BC⁹⁺ at a bond length of 0.3: a two-sided bound from Temple's inequality, with a James–Coolidge function

Electrons 1 and 2 move around two fixed nuclei on the z axis: A, of charge 6, at z = −0.15, and B, of charge 5, at z = 0.15. Electron 1's distances from them are a₁ and b₁, electron 2's are a₂ and b₂, u is the distance between the electrons, and ∇ acts on the coordinates of both. E is the ground-state energy. In atomic units, without the constant Coulomb energy between A and B,
  H = −∇²/2 + V, with V = −6/a₁ − 6/a₂ − 5/b₁ − 5/b₂ + 1/u.
The task is to bound E from both sides, without a basis set. Proved bounds are rounded outwards at each step, starting from unrounded values, and the window comes from the printed bounds.

Use the prolate spheroidal coordinates λ₁ = (a₁ + b₁)/0.3 and μ₁ = (a₁ − b₁)/0.3, let p₁ = λ₁² − μ₁², and likewise for electron 2, so that V = 1/u − 220λ₁/(3p₁) − 220λ₂/(3p₂) + 20μ₁/(3p₁) + 20μ₂/(3p₂). The ground state is unique and positive, so it is a function of λ₁, μ₁, λ₂, μ₂ and u that is symmetric in 1 and 2. With Δ = ∇²,
  |∇λ₁|² = 400(λ₁² − 1)/(9p₁), |∇μ₁|² = 400(1 − μ₁²)/(9p₁), |∇u|² = 2, Δλ₁ = 800λ₁/(9p₁), Δμ₁ = −800μ₁/(9p₁), Δu = 4/u,
  ∇λ₁·∇u = (λ₁(p₁ − λ₂² − μ₂² + 400u²/9) + 2λ₂μ₁μ₂)/(2up₁),
  ∇μ₁·∇u = −(μ₁(−p₁ − λ₂² − μ₂² + 400u²/9) + 2λ₁λ₂μ₂)/(2up₁),
and likewise with 1 and 2 exchanged. The other products of gradients are 0.

Let E₁ be the next level among states of this form. On these states (H − E)(H − E₁) ≥ 0, as no level lies between. For a trial state with mean ⟨H⟩ < E₁ and variance σ² = ⟨H²⟩ − ⟨H⟩², that gives
  ⟨H⟩ − σ²/(E₁ − ⟨H⟩) ≤ E ≤ ⟨H⟩ (Temple's inequality).
E₁ may be replaced by a proved lower bound that is still above ⟨H⟩, but not by a variational estimate, which is too high. So first bound E₁ from below.

Leaving out the repulsion can only lower each level, and leaves sums of two orbital energies. The two orbitals have opposite angular momenta about the axis, and a larger angular momentum costs more. The lowest such state of this form is 1σ², and every other is at least as high as 1σ2σ or 1π².

To bound the orbital energies from below, let T = (k² − ∇²)/2 for one electron, and let −U be its attraction to the nuclei. By the Birman–Schwinger principle, it has as many levels below −k²/2 as kT⁻¹U has eigenvalues above k. For one nucleus of charge Z, that operator's eigenvalues are Z/n, and its eigenfunctions are the Sturmians of shell n, which are hydrogen-like orbitals that all have the exponent k. Keep the shells n ≤ N on each nucleus, and raise its other eigenvalues to Z/(N + 1). The result is the constant 11/(N + 1) plus an operator of finite rank, whose eigenvalues come from the Sturmians' overlaps, such as (1 + kR) exp(−kR) for two 1s Sturmians a distance R apart. Solving for k, separately for each parity in x and y, gives these lower bounds:
  orbital | N = 1 | N = 2 | N = 3
  1σ | −40.32 | −37.50 | −36.97
  2σ | −26.12 | −21.01 | −19.93
  1π | −15.14 | −13.70 | −13.54
Those for N = 3 were verified in interval arithmetic. They give −56.90 for 1σ2σ and −27.08 for 1π², which proves E₁ ≥ −56.9.

Now take ψ = P exp(−S), with P a polynomial and S = α(λ₁ + λ₂) + β(μ₁ + μ₂). Then
  Hψ = (WP + ∇S·∇P − ΔP/2) exp(−S), with W = V + ΔS/2 − |∇S|²/2.
If every term of P has a factor 1 + u/2 or u², the pole 1/u cancels. The variance is the mean square of Hψ/ψ − ⟨H⟩, the deviation of the local energy. The tables of regions show where that is large, but do not steer the search. Each round screens the unused terms in a fixed list of 46, with rough integrals and exponents. It shortlists the three that look best and, at random, up to three that look poorer, optimizes these more accurately, and keeps whichever gives the least σ². From round 4 on, it also keeps the runner-up, not counting near-ties, if that cuts σ² by a further 12% or so. For each state that is kept, P is optimized again after S is rounded. These rounds are only computed, and the last state is then treated rigorously.

Start with S = 1.16(λ₁ + λ₂) + 0.55(μ₁ + μ₂) and P = 1 + u/2.
Then ⟨H⟩ ≈ −67.5 and σ² ≈ 120. Temple's correction is about 120/11 ≈ 11.

Round 1. Of five regions, which may overlap, these have the largest shares of the variance:
  region | probability | share of σ² | mean deviation there
  u < 0.2 | 20% | 21% | 1
  an electron within 0.05 of a nucleus | 5% | 56% | −12
  μ₁μ₂ < −0.4 | 7% | 37% | −14
With the parameters that minimize σ² for each shortlisted term:
  term | its coefficient | ⟨H⟩ | σ²
  (1 + u/2)(λ₁μ₁² + λ₂μ₂²) | 0.29 | −68.92 | 27.0
  (1 + u/2)(μ₁³ + μ₂³) | no gain (meaning under about 1%)
  (1 + u/2)(μ₁² + μ₂²) | 0.33 | −69.15 | 4.50
  (1 + u/2)(λ₁μ₂² + λ₂μ₁²) | 0.14 | −69.05 | 25.0
  u⁴ | no gain
Keep (1 + u/2)(μ₁² + μ₂²). Rounded, S = 1.18(λ₁ + λ₂) + 0.17(μ₁ + μ₂) and P = (1 + u/2)(1 + 0.32(μ₁² + μ₂²)).
Then ⟨H⟩ ≈ −69.16 and σ² ≈ 4.5. Temple's correction is about 4.5/12 ≈ 0.38.

Round 2. Of five regions, which may overlap, these have the largest shares of the variance:
  region | probability | share of σ² | mean deviation there
  u < 0.2 | 18% | 38% | −1.3
  an electron within 0.05 of a nucleus | 6% | 29% | −0.2
  μ₁μ₂ > 0.4 | 11% | 26% | −1.3
With the parameters that minimize σ² for each shortlisted term:
  term | its coefficient | ⟨H⟩ | σ²
  u²(λ₁ + λ₂) | −0.066 | −69.17 | 3.57
  u³(λ₁μ₂ + λ₂μ₁) | no gain
  u²(λ₁μ₁μ₂ + λ₂μ₁μ₂) | no gain
  u³ | −0.39 | −69.17 | 3.81
  u² | −0.42 | −69.18 | 3.18
Keep u². Rounded, S = 1.16(λ₁ + λ₂) + 0.17(μ₁ + μ₂) and P = (1 + u/2)(1 + 0.33(μ₁² + μ₂²)) − 0.4u².
Then ⟨H⟩ ≈ −69.18 and σ² ≈ 3.2. Temple's correction is about 3.2/12 ≈ 0.27.

Round 3. Of five regions, which may overlap, these have the largest shares of the variance:
  region | probability | share of σ² | mean deviation there
  u < 0.2 | 18% | 35% | −0.6
  an electron within 0.05 of a nucleus | 6% | 40% | 0.1
  μ₁μ₂ > 0.4 | 12% | 27% | −0.3
With the parameters that minimize σ² for each shortlisted term:
  term | its coefficient | ⟨H⟩ | σ²
  u²(μ₁³ + μ₂³) | 0.091 | −69.18 | 2.95
  μ₁μ₂u² | −0.28 | −69.18 | 2.85
  (1 + u/2)(λ₁μ₂ + λ₂μ₁) | no gain
One more, within 2% of the best, is left out of the table.
Keep μ₁μ₂u². Rounded, S = 1.16(λ₁ + λ₂) + 0.17(μ₁ + μ₂) and P = (1 + u/2)(1 + 0.32(μ₁² + μ₂²)) − 0.4u² − 0.3μ₁μ₂u².
Then ⟨H⟩ ≈ −69.18 and σ² ≈ 2.9. Temple's correction is about 2.9/12 ≈ 0.24.

Round 4. Of five regions, which may overlap, these have the largest shares of the variance:
  region | probability | share of σ² | mean deviation there
  u < 0.2 | 18% | 36% | −0.5
  an electron within 0.05 of a nucleus | 6% | 42% | −0.4
  μ₁μ₂ > 0.4 | 12% | 30% | −0.7
With the parameters that minimize σ² for each shortlisted term:
  term | its coefficient | ⟨H⟩ | σ²
  (1 + u/2)(λ₁μ₁² + λ₂μ₂²) | −0.024 | −69.18 | 2.69
  u²(μ₁³ + μ₂³) | 0.094 | −69.18 | 2.62
  u²(μ₁ + μ₂) | 0.048 | −69.18 | 2.82
Two more, within 2% of the best, are left out of the table.
Keep u²(μ₁³ + μ₂³). Rounded, S = 1.16(λ₁ + λ₂) + 0.18(μ₁ + μ₂) and P = (1 + u/2)(1 + 0.32(μ₁² + μ₂²)) − 0.4u² − 0.3μ₁μ₂u² + 0.09u²(μ₁³ + μ₂³).
Then ⟨H⟩ ≈ −69.18 and σ² ≈ 2.7. Temple's correction is about 2.7/12 ≈ 0.23.

Round 5. Of five regions, which may overlap, these have the largest shares of the variance:
  region | probability | share of σ² | mean deviation there
  u < 0.2 | 18% | 37% | −0.4
  an electron within 0.05 of a nucleus | 6% | 44% | −0.3
  μ₁μ₂ > 0.4 | 12% | 30% | −0.5
With the parameters that minimize σ² for each shortlisted term:
  term | its coefficient | ⟨H⟩ | σ²
  (1 + u/2)(λ₁λ₂μ₁ + λ₁λ₂μ₂) | no gain
  u⁴(μ₁ + μ₂) | −0.11 | −69.18 | 2.60
  u²(λ₁μ₁μ₂ + λ₂μ₁μ₂) | 0.11 | −69.18 | 2.45
Two more, within 2% of the best, are left out of the table.
Keep u²(λ₁μ₁μ₂ + λ₂μ₁μ₂). Rounded, S = 1.16(λ₁ + λ₂) + 0.18(μ₁ + μ₂) and P = (1 + u/2)(1 + 0.32(μ₁² + μ₂²)) − 0.4u² − 0.8μ₁μ₂u² + 0.09u²(μ₁³ + μ₂³) + 0.1u²(λ₁μ₁μ₂ + λ₂μ₁μ₂).
Then ⟨H⟩ ≈ −69.18 and σ² ≈ 2.5. Temple's correction is about 2.5/12 ≈ 0.21.

Round 6. With the parameters that minimize σ² for each shortlisted term:
  term | its coefficient | ⟨H⟩ | σ²
  (1 + u/2)(μ₁³ + μ₂³) | 0.015 | −69.18 | 2.33
  u²(λ₁ + λ₂) | 0.028 | −69.18 | 2.41
  u⁴(μ₁ + μ₂) | no gain
Two more, within 2% of the best, are left out of the table.
Keep (1 + u/2)(μ₁³ + μ₂³). Rounded, S = 1.16(λ₁ + λ₂) + 0.19(μ₁ + μ₂) and P = (1 + u/2)(1 + 0.32(μ₁² + μ₂²) + 0.01(μ₁³ + μ₂³)) − 0.4u² − 0.8μ₁μ₂u² + 0.05u²(μ₁³ + μ₂³) + 0.1u²(λ₁μ₁μ₂ + λ₂μ₁μ₂).
Then ⟨H⟩ ≈ −69.18 and σ² ≈ 2.4. Temple's correction is about 2.4/12 ≈ 0.20.

Round 7. Of five regions, which may overlap, these have the largest shares of the variance:
  region | probability | share of σ² | mean deviation there
  u < 0.2 | 18% | 38% | −0.4
  an electron within 0.05 of a nucleus | 6% | 43% | within ±0.05
  μ₁μ₂ > 0.4 | 12% | 33% | −0.5
With the parameters that minimize σ² for each shortlisted term:
  term | its coefficient | ⟨H⟩ | σ²
  u²(λ₁μ₂² + λ₂μ₁²) | −0.028 | −69.18 | 2.22
  u²(λ₁μ₂ + λ₂μ₁) | no gain
  u²(μ₁² + μ₂²) | −0.12 | −69.18 | 2.17
One more, within 2% of the best, is left out of the table.
Keep u²(μ₁² + μ₂²). Rounded, S = 1.16(λ₁ + λ₂) + 0.19(μ₁ + μ₂) and P = (1 + u/2)(1 + 0.33(μ₁² + μ₂²) + 0.02(μ₁³ + μ₂³)) − 0.4u² − 0.8μ₁μ₂u² + 0.03u²(μ₁³ + μ₂³) + 0.1u²(λ₁μ₁μ₂ + λ₂μ₁μ₂) − 0.1u²(μ₁² + μ₂²).
Then ⟨H⟩ ≈ −69.18 and σ² ≈ 2.2. Temple's correction is about 2.2/12 ≈ 0.18.

Round 8. With the parameters that minimize σ² for each shortlisted term:
  term | its coefficient | ⟨H⟩ | σ²
  u²(λ₁² + λ₂²) | no gain
  (1 + u/2)(λ₁μ₁² + λ₂μ₂²) | −0.020 | −69.18 | 2.07
  (1 + u/2)(λ₁² + λ₂²) | no gain
  u³ | 0.24 | −69.18 | 2.11
  u²(λ₁μ₁² + λ₂μ₂²) | no gain
  u⁴ | 0.18 | −69.18 | 2.11
Keep (1 + u/2)(λ₁μ₁² + λ₂μ₂²). Rounded, S = 1.15(λ₁ + λ₂) + 0.19(μ₁ + μ₂) and P = (1 + u/2)(1 + 0.35(μ₁² + μ₂²) + 0.02(μ₁³ + μ₂³) − 0.02(λ₁μ₁² + λ₂μ₂²)) − 0.4u² − 0.8μ₁μ₂u² + 0.02u²(μ₁³ + μ₂³) + 0.09u²(λ₁μ₁μ₂ + λ₂μ₁μ₂) − 0.1u²(μ₁² + μ₂²).
Then ⟨H⟩ ≈ −69.18 and σ² ≈ 2.1. Temple's correction is about 2.1/12 ≈ 0.18.
In one more round, the best shortlisted term cuts σ² by less than 4%, so stop here.

For the last state kept, Neumann's expansion of 1/u reduces the integrals to one dimension, where they were enclosed in interval arithmetic. One term of (Hψ)² has a factor 1/u², which that expansion can't treat. It is the square of a vector's component along the line between the electrons, and where they are close it was bounded by the whole vector's square, which adds a little to the variance. The result is ⟨H⟩ ≈ −69.1843 and σ² ≤ 2.13. Temple's correction is at most 2.13/12.2 ≤ 0.175, which proves −69.360 ≤ E ≤ −69.184, a window of 0.18.